Lower bounds from spin-reflection positivity for a C₁₂H₁₂ non-Kekulé diradical with one square in the Hubbard model

The molecule is C₁₂H₁₂, with the SMILES [CH2]C=C(C=C)C([CH2])=CC1=CC=C1. Its 12 carbons, numbered in that order, have one π orbital each, and the 12 bonds are 1–2–3–4–5, 6–7, 8–9–10–11–12, 3–6, 6–8 and 9–12. The Hamiltonian is H = −t Σ hᵢⱼ + U Σ nᵢ↑nᵢ↓, where hᵢⱼ = Σσ (c†ᵢσ cⱼσ + h.c.) hops along a bond. Here t = 1 and U = 6, so energies are in units of t.

E(M) is the lowest energy of this finite lattice model with 12 π electrons and Sᶻ = M, that is, with total spin at least M. We certify these energies and the spin gap.

Bounds are rounded outwards (lower ones down, upper ones up), unless marked ≈. Differences and percentages come from the printed numbers, and errors marked < are rounded up.

Atoms 1, 3, 5, 7, 8, 10 and 12 form one sublattice, against five in the other, and we start from half the difference, M = 1. Exchange particles and holes for the down spins, with a sign on one sublattice. A state becomes a 792×792 matrix W, indexed by the occupations a of seven up electrons and b of seven down holes. H acts as L(W) = TW + WT + D∘W, where T is the spinless hopping, ∘ multiplies entries, and D(a, b) = 42 − 6a·b. The cross term is minus a Gram matrix.

Replacing a Hermitian W by |W| can't raise that term and changes no other, so some lowest state has W₀ ⪰ 0 (Lieb). If W ≻ 0 and L(W) ⪰ eW, then E(1) tr(W₀W) = tr(W₀L(W)) ≥ e tr(W₀W). This matrix form of Barta's bound needs only 792×792 factorizations for 627,264 amplitudes. The Hückel levels are ±2.264, ±2, ±1.279, ±1, ±0.488 and 0 (twice). W = 1 has L(W) = 2T, so the lowest seven give e ≈ 2×(−7.031) = −14.062. The best determinant found gives −3.82839 and a converged Lanczos vector −4.84902. Errors below are measured from the latter, as shares of the correlation energy between the two, 1.02063.

The matrix exp(−βT) is a projected spin-density-wave state, and multiplying its entries by exp(−gD), a Gutzwiller factor, keeps it positive. With tr W² = 1 and δ = 10⁻⁷ added to the diagonal, the largest e and the Rayleigh quotient bracket E(1) (a dash is below −100):

β | g = 0 | g = 0.05 | g = 0.1 | g = 0.2 | g = 0.3
0.15 | [−9.0, −2.8] | [−10.1, −2.3] | [−11.0, −1.8] | [−12.3, −1.0] | [−13.1, −0.6]
0.3 | [−7.2, −3.94] | [−7.2, −3.6] | [−8.6, −3.0] | [−10.7, −1.9] | [−12.1, −1.1]
0.4 | [−20, −3.92] | [−6.1, −4.03] | [−7.3, −3.6] | [−9.8, −2.4] | [−11.5, −1.4]
0.7 | [−98, −2.4] | [−22, −3.91] | [−6.6, −4.34] | [−7.9, −3.5] | [−10.2, −2.2]
1.5 | [–, 0.9] | [−53, −2.0] | [−19, −3.7] | [−7.9, −4.32] | [−9.1, −3.1]
3 | [–, 2.4] | [−69, −0.8] | [−29, −2.9] | [−13.7, −4.25] | [−11.2, −3.3]

The best lower bound here, at β = 0.4 and g = 0.05, errs by 123%, and the best upper bound, at β = 0.7 and g = 0.1, by 50%. Lanczos vectors grown from W = 1 needn't be positive, so δ is tuned for their lower bounds.

steps | least eigenvalue of W | δ | E(1) ≥ | error | E(1) ≤ | error
4 | −0.009 | 0.03 | −6.90 | 201% | −4.031 | 80%
8 | −0.01 | 0.1 | −8.10 | 319% | −4.559 | 28%
12 | −0.01 | 0.1 | −9.95 | 500% | −4.744 | 10%
16 | −0.009 | 0.1 | −11.38 | 640% | −4.826 | 2.3%
24 | −0.003 | 0.1 | −11.90 | 691% | −4.84807 | 0.093%
32 | −3×10⁻⁴ | 0.001 | −8.03 | 312% | −4.84899 | 0.0029%
48 | −3×10⁻⁶ | 3×10⁻⁵ | −6.30 | 142% | −4.84902 | <0.0010%

After 132 Lanczos steps, W's eigenvalues begin 0.586, 0.280, 0.259, 0.252 and 0.204, and two of the 792 are below 10⁻⁷. With δ = 10⁻¹⁰ it proves −4.84905 ≤ E(1) ≤ −4.84902, in 11 s. Other sectors go the same way.

M | size of W | free electrons | E(M) ≥ | E(M) ≤ | E(M) − E(M − 1)
0 | 924 | −14.062 | −4.8491 | −4.8490 | –
1 | 792 | −14.062 | −4.8491 | −4.8490 | [−0.0001, 0.0001]
2 | 495 | −13.086 | −4.3771 | −4.3770 | [0.4719, 0.4721]
3 | 220 | −11.086 | −3.7054 | −3.7053 | [0.6716, 0.6718]
4 | 66 | −8.528 | −2.8667 | −2.8666 | [0.8386, 0.8388]
5 | 12 | −4.528 | −1.4846 | −1.4845 | [1.3820, 1.3822]
6 | 1 | 0.000 | 0.0000 | 0.0000 | [1.4845, 1.4846]

So E(1) belongs to a triplet, no state lies more than 0.0001 below it, and the lowest state of higher spin is 0.4719 to 0.4721 above it, against 0.976 for free electrons.